Two-electron density-matrix bounds for H₃NOH⁺, (8e, 8o)

The model geometry is Cs, with these bond lengths in Å: N–O 1.38; N–H1, N–H2 1.03; N–H3 1.03; O–H4 0.97. Angles: H3–N–O 105°, H1–N–O 113°, H4–O–N 109°. Dihedrals: H1–N–O–H4 63°, H3–N–O–H4 180°. H is the Coulomb Hamiltonian of 8 electrons in the 8 natural orbitals of a ¹A′ CASSCF/cc-pVDZ solution, with 5 inner orbitals (4 a′, 1 a″) kept full. This finite model is defined by its integrals in double precision, and its lower bounds say nothing about the continuum.

Orbitals (Cs labels; main atomic weights):
1 (a′): σ(N–H); N 2s 57%, H1/H2 1s 21%
2 (a″): σ(N–H1, N–H2); N 2p 65%, H1/H2 1s 34%
3 (a′): σ(N–H3); N 2p 66%, H3 1s 21%
4 (a′): σ(N–O); O 2p 49%, N 2p 44%
5 (a′): σ*(N–O); O 2p 42%, N 2p 35%
6 (a′): σ*(N–H3); H3 1s 39%, N 2p 28%, non-valence 12%
7 (a″): σ*(N–H1, N–H2); H1/H2 1s 60%, N 2p 29%, non-valence 11%
8 (a′): σ*(N–H); H1/H2 1s 36%, N 2s 26%, H3 1s 20%, non-valence 11%

The determinant Φ with occupations |22220000⟩ lies at −131.3284 hartree. E is H's lowest singlet eigenvalue, in millihartree (mEh) from there, and −E will be called the correlation energy. How closely does each positivity condition bound E, and what does it forbid?

Energy bounds are rounded outwards (lower ones down, upper ones up). The gaps and percentages that follow come from the printed numbers, and are rounded down where marked ≥.

⟨H⟩ is linear in the one- and two-electron density matrices (the moments), so its minimum under conditions that every state obeys is a lower bound, here certified in interval arithmetic. The minimizing moments are called the optimum. With annihilators a, occupations n = a†a and their total N, ⟨B†B⟩ ≥ 0 for any linear combination B of monomials aa (D), a†a† (Q) or a†a (G). For aaa (T1) or a†aa (T2), the three-electron terms cancel in ⟨B†B + BB†⟩ ≥ 0. The moments are spin-invariant, and obey the sum rules ⟨X(N − 8)⟩ = ⟨XS_z⟩ = 0 for X = 1 or a†a. So the 8 electrons form 10 singlet and 18 triplet pairs, as do the 8 holes. The 616 distinct moments fill blocks of these sizes.
operators | A′ | A″
D, Q, spin 0 | 24 | 12
D, Q, spin 1 | 16 | 12
G, spin 0 | 40 | 24
G, spin 1 | 40 | 24
T1, spin 1/2 | 94 | 74
T1, spin 3/2 | 26 | 30
T2, spin 1/2 | 288 | 224
T2, spin 3/2 | 120 | 104

H couples Φ by V = 215 mEh to a function with occupations |22202000⟩ that lies Δ = 1666 above it, so those two alone reach about Δ/2 − √(V² + Δ²/4) = −27. Full CI (924 ¹A′ functions) gives a state Ψ with the leading weights |22220000⟩ 0.952, |22202000⟩ 0.013, |22020200⟩ 0.0042, |20220020⟩ 0.0042, |21120110⟩ 0.0041, |12120101⟩ 0.0041 and occupations 1.984, 1.977, 1.977, 1.965, 0.035, 0.022, 0.022, 0.019. Ψ proves E ≤ −116.246 and is numerically exact, so a lower bound's gap to that is its own slack. Among cheaper upper bounds, CISD (87 functions) gives −110.9, CISDT (299 functions) gives −111.3 and CISDTQ (625 functions) gives −116.121.

In the ladder, Pauli caps each spin orbital at one electron. An eigenvalue is the least value of a condition's mean square over B with coefficients of norm 1, and the last column has those below −10⁻⁵ of the next two conditions, at each optimum.
conditions | E ≥ | gap | gap over −E | seconds | eigenvalues
D | −3785 | 3668.754 | 3156% | 0.2 | Q −2.5, G −9.9
D+Pauli | −2319 | 2202.754 | 1895% | 0.2 | Q −1.0, G −3.2
DQ | −719 | 602.754 | 519% | 0.2 | G −1.4, T1 −0.21
DG | −134.91 | 18.664 | 16% | 0.5 | Q −0.027, T1 −0.027
DQG | −131.20 | 14.954 | 13% | 0.5 | T1 −0.0082, T2 −0.014
DQG+T1 | −120.03 | 3.784 | 3.3% | 1.0 | T2 −0.0017
DQG+T2 | −116.586 | 0.340 | 0.29% | 5.7 | –
DQG+T1+T2 | −116.586 | 0.340 | 0.29% | 6.2 | –

D alone lets orbital 1 [σ(N–H)] hold 3.62 electrons, and Pauli closes 40% of the D gap.

The D+Pauli optimum violates Q, for example on orbitals 1 [σ(N–H)] and 2 [σ(N–H1, N–H2)]. Take B₁ = a†₁↑a†₁↓ and B₂ = a†₂↑a†₂↓.
rounded mean of | Ψ | D+Pauli
B₁†B₁ = (1−n₁↑)(1−n₁↓) = 1 − n₁↑ − n₁↓ + n₁↑n₁↓ | 0.002 | 0.707
B₂†B₂ = (1−n₂↑)(1−n₂↓) = 1 − n₂↑ − n₂↓ + n₂↑n₂↓ | 0.006 | 0.582
B₁†B₂ = a₁↓a₁↑a†₂↑a†₂↓ = a†₂↑a†₂↓a₁↓a₁↑ | 0.002 | −1.609
In the last column the cross term's size exceeds the Cauchy–Schwarz limit √(0.707×0.582) = 0.641. For B = B₁ + B₂, ⟨B†B⟩ = 0.707 + 0.582 − 2×1.609 = −1.929, against 0.012 in Ψ. In all, Q closes 73% of the D+Pauli gap. Imposing this 2×2 block alone gives E ≥ −2281, or 2.4% of the gain from Q. All of Q on these 2 orbitals gives E ≥ −2205, or 7.1% of that gain.

The DQ optimum violates G, for example on orbitals 2 [σ(N–H1, N–H2)], 3 [σ(N–H3)], 6 [σ*(N–H3)] and 7 [σ*(N–H1, N–H2)]. Take B₁ = a†₆↑a₃↑, B₂ = a†₇↓a₂↓ and B₃ = a†₂↑a₇↑.
rounded mean of | Ψ | DQ
B₁†B₁ = n₃↑(1−n₆↑) = n₃↑ − n₃↑n₆↑ | 0.986 | 0.918
B₂†B₂ = n₂↓(1−n₇↓) = n₂↓ − n₂↓n₇↓ | 0.987 | 0.918
B₃†B₃ = (1−n₂↑)n₇↑ = n₇↑ − n₂↑n₇↑ | 0.009 | 0.082
B₁†B₂ = a†₃↑a₆↑a†₇↓a₂↓ = −a†₃↑a†₇↓a₆↑a₂↓ | −0.005 | −0.001
B₁†B₃ = a†₃↑a₆↑a†₂↑a₇↑ = −a†₂↑a†₃↑a₇↑a₆↑ | 0.020 | 0.274
B₂†B₃ = a†₂↓a₇↓a†₂↑a₇↑ = a†₂↑a†₂↓a₇↓a₇↑ | −0.066 | −0.300
For B = B₁ − B₂ − 3B₃, the last column gives ⟨B†B⟩ = 0.918 + 0.918 + 9×0.082 + 2×0.001 − 6×0.274 − 6×0.300 = −0.868, against 1.548 in Ψ. In all, G closes 98% of the DQ gap. Imposing this 3×3 block alone gives E ≥ −702, or 2.9% of the gain from G. All of G on these 4 orbitals gives E ≥ −607, or 19% of that gain.

The DG optimum violates Q, for example on orbitals 3 [σ(N–H3)], 4 [σ(N–O)] and 5 [σ*(N–O)]. Take B₁ = a†₅↑a†₅↓, B₂ = a†₄↑a†₄↓ and B₃ = a†₃↑a†₃↓.
rounded mean of | Ψ | DG
B₁†B₁ = (1−n₅↑)(1−n₅↓) = 1 − n₅↑ − n₅↓ + n₅↑n₅↓ | 0.979 | 0.979
B₂†B₂ = (1−n₄↑)(1−n₄↓) = 1 − n₄↑ − n₄↓ + n₄↑n₄↓ | 0.014 | 0.016
B₃†B₃ = (1−n₃↑)(1−n₃↓) = 1 − n₃↑ − n₃↓ + n₃↑n₃↓ | 0.006 | 0.006
B₁†B₂ = a₅↓a₅↑a†₄↑a†₄↓ = a†₄↑a†₄↓a₅↓a₅↑ | −0.116 | −0.126
B₁†B₃ = a₅↓a₅↑a†₃↑a†₃↓ = a†₃↑a†₃↓a₅↓a₅↑ | −0.008 | −0.019
B₂†B₃ = a₄↓a₄↑a†₃↑a†₃↓ = a†₃↑a†₃↓a₄↓a₄↑ | 0.001 | −0.007
For B = B₁ + 5B₂ + 4B₃, the last column gives ⟨B†B⟩ = 0.979 + 25×0.016 + 16×0.006 − 10×0.126 − 8×0.019 − 40×0.007 = −0.217, against 0.241 in Ψ. In all, Q closes 20% of the DG gap. Imposing this 3×3 block alone gives E ≥ −134.67, or 6.5% of the gain from Q. All of Q on these 3 orbitals gives E ≥ −134.65, or 7.0% of that gain.

The DQG optimum violates T1, for example on orbitals 1 [σ(N–H)], 4 [σ(N–O)], 5 [σ*(N–O)] and 8 [σ*(N–H)]. Take B₁ = a₄↑a₁↓a₁↑ and B₂ = a₈↓a₅↑a₄↑ (braces are anticommutators).
rounded mean of | Ψ | DQG
{B₁†, B₁} = n₁↑n₁↓n₄↑ + (1−n₁↑)(1−n₁↓)(1−n₄↑) = 1 − n₁↑ − n₁↓ − n₄↑ + n₁↑n₁↓ + n₁↑n₄↑ + n₁↓n₄↑ | 0.9703 | 0.9792
{B₂†, B₂} = n₄↑n₅↑n₈↓ + (1−n₄↑)(1−n₅↑)(1−n₈↓) | 0.0009 | −0.0002
{B₁†, B₂} = [n₄↑ + (1−n₄↑)]a†₁↑a†₁↓a₈↓a₅↑ = a†₁↑a†₁↓a₈↓a₅↑ | 0.0017 | 0.0408
The last column's −0.0002 for B₂ is already impossible, and the cross term makes it worse. For B = B₁ − 15B₂, ⟨B†B + BB†⟩ = 0.9792 − 225×0.0002 − 30×0.0408 = −0.2898, against 1.1218 in Ψ. In all, T1 closes 75% of the DQG gap. Imposing this 2×2 block alone gives E ≥ −130.95, or 2.2% of the gain from T1. All of T1 on these 4 orbitals gives E ≥ −128.77, or 22% of that gain.

The DQG optimum violates T2, for example on orbitals 1 [σ(N–H)], 4 [σ(N–O)] and 8 [σ*(N–H)]. Take B₁ = a†₈↓a₄↑a₁↑ and B₂ = a†₁↓a₈↑a₁↑.
rounded mean of | Ψ | DQG
{B₁†, B₁} = n₁↑n₄↑(1−n₈↓) + (1−n₁↑)(1−n₄↑)n₈↓ = n₈↓ + n₁↑n₄↑ − n₁↑n₈↓ − n₄↑n₈↓ | 0.9696 | 0.9775
{B₂†, B₂} = n₁↑(1−n₁↓)n₈↑ + (1−n₁↑)n₁↓(1−n₈↑) | 0.0032 | 0.0002
{B₁†, B₂} = [n₁↑ + (1−n₁↑)]a†₁↓a†₄↑a₈↓a₈↑ = a†₁↓a†₄↑a₈↓a₈↑ | −0.0166 | −0.0413
In the last column the cross term's size exceeds the Cauchy–Schwarz limit √(0.9775×0.0002) = 0.0140. For B = B₁ + 15B₂, ⟨B†B + BB†⟩ = 0.9775 + 225×0.0002 − 30×0.0413 = −0.2165, against 1.1916 in Ψ. In all, T2 closes 98% of the DQG gap. Imposing this 2×2 block alone gives E ≥ −131.09, or 0.8% of the gain from T2. All of T2 on these 3 orbitals gives E ≥ −130.77, or 2.9% of that gain.

The DQG+T1 optimum violates T2, for example on orbitals 3 [σ(N–H3)], 5 [σ*(N–O)], 6 [σ*(N–H3)], 7 [σ*(N–H1, N–H2)] and 8 [σ*(N–H)]. Take B₁ = a†₇↓a₇↑a₆↑, B₂ = a†₈↓a₈↑a₆↑, B₃ = a†₃↓a₆↑a₃↑ and B₄ = a†₅↓a₆↑a₅↑.
rounded mean of | Ψ | DQG+T1
{B₁†, B₁} = n₆↑n₇↑(1−n₇↓) + (1−n₆↑)(1−n₇↑)n₇↓ = n₇↓ + n₆↑n₇↑ − n₆↑n₇↓ − n₇↑n₇↓ | 0.00449 | 0.00411
{B₂†, B₂} = n₆↑n₈↑(1−n₈↓) + (1−n₆↑)(1−n₈↑)n₈↓ | 0.00366 | 0.00300
{B₃†, B₃} = n₃↑(1−n₃↓)n₆↑ + (1−n₃↑)n₃↓(1−n₆↑) | 0.00251 | 0.00233
{B₄†, B₄} = n₅↑(1−n₅↓)n₆↑ + (1−n₅↑)n₅↓(1−n₆↑) | 0.00238 | 0.00217
{B₁†, B₂} = [n₆↑ + (1−n₆↑)]a†₇↑a†₈↓a₈↑a₇↓ = a†₇↑a†₈↓a₈↑a₇↓ | −0.00207 | −0.00209
{B₁†, B₃} = −[n₆↑ + (1−n₆↑)]a†₃↓a†₇↑a₇↓a₃↑ = −a†₃↓a†₇↑a₇↓a₃↑ | −0.00069 | −0.00085
{B₁†, B₄} = −[n₆↑ + (1−n₆↑)]a†₅↓a†₇↑a₇↓a₅↑ = −a†₅↓a†₇↑a₇↓a₅↑ | 0.00073 | 0.00099
{B₂†, B₃} = −[n₆↑ + (1−n₆↑)]a†₃↓a†₈↑a₈↓a₃↑ = −a†₃↓a†₈↑a₈↓a₃↑ | −0.00072 | −0.00103
{B₂†, B₄} = −[n₆↑ + (1−n₆↑)]a†₅↓a†₈↑a₈↓a₅↑ = −a†₅↓a†₈↑a₈↓a₅↑ | 0.00039 | 0.00074
{B₃†, B₄} = [n₆↑ + (1−n₆↑)]a†₃↑a†₅↓a₅↑a₃↓ = a†₃↑a†₅↓a₅↑a₃↓ | 0.00039 | 0.00072
For B = B₁ + B₂ + B₃ − B₄, the last column gives ⟨B†B + BB†⟩ = 0.00411 + 0.00300 + 0.00233 + 0.00217 − 2×0.00209 − 2×0.00085 − 2×0.00099 − 2×0.00103 − 2×0.00074 − 2×0.00072 = −0.00123, against 0.00306 in Ψ. In all, T2 closes 91% of the DQG+T1 gap. Imposing this 4×4 block alone gives E ≥ −119.99, or 1.2% of the gain from T2. All of T2 on these 5 orbitals gives E ≥ −119.98, or 1.5% of that gain.

The optima's moments, here and above, are uncertified. In this selection, n with no arrow counts both spins, and S is an orbital's spin.
rounded mean of | Ψ | DQG+T1+T2 | DQG+T1 | DQG | DQ
n₁ | 1.984 | 1.984 | 1.984 | 1.978 | 1.836
n₂ | 1.977 | 1.976 | 1.975 | 1.974 | 1.836
n₃ | 1.977 | 1.976 | 1.975 | 1.974 | 1.837
n₄ | 1.965 | 1.965 | 1.963 | 1.963 | 1.835
n₅ | 0.035 | 0.035 | 0.037 | 0.037 | 0.165
n₆, n₇ | 0.022 | 0.022 | 0.023 | 0.026 | 0.164
n₈ | 0.019 | 0.019 | 0.020 | 0.023 | 0.164
a†₅↑a†₅↓a₄↓a₄↑ | −0.116 | −0.116 | −0.118 | −0.124 | −0.239
a†₆↑a†₆↓a₃↓a₃↑ | −0.066 | −0.066 | −0.069 | −0.069 | −0.297
a†₇↑a†₇↓a₂↓a₂↑ | −0.066 | −0.066 | −0.069 | −0.069 | −0.300
S₃·S₆ | −0.005 | −0.005 | −0.005 | −0.005 | −0.001
S₂·S₇ | −0.005 | −0.005 | −0.005 | −0.005 | −0.001

So −116.586 ≤ E ≤ −116.246. CISD provably holds at least 110.9/131.20 ≥ 84.5% of the correlation energy by DQG, and 110.9/116.586 ≥ 95.1% by DQG+T1+T2.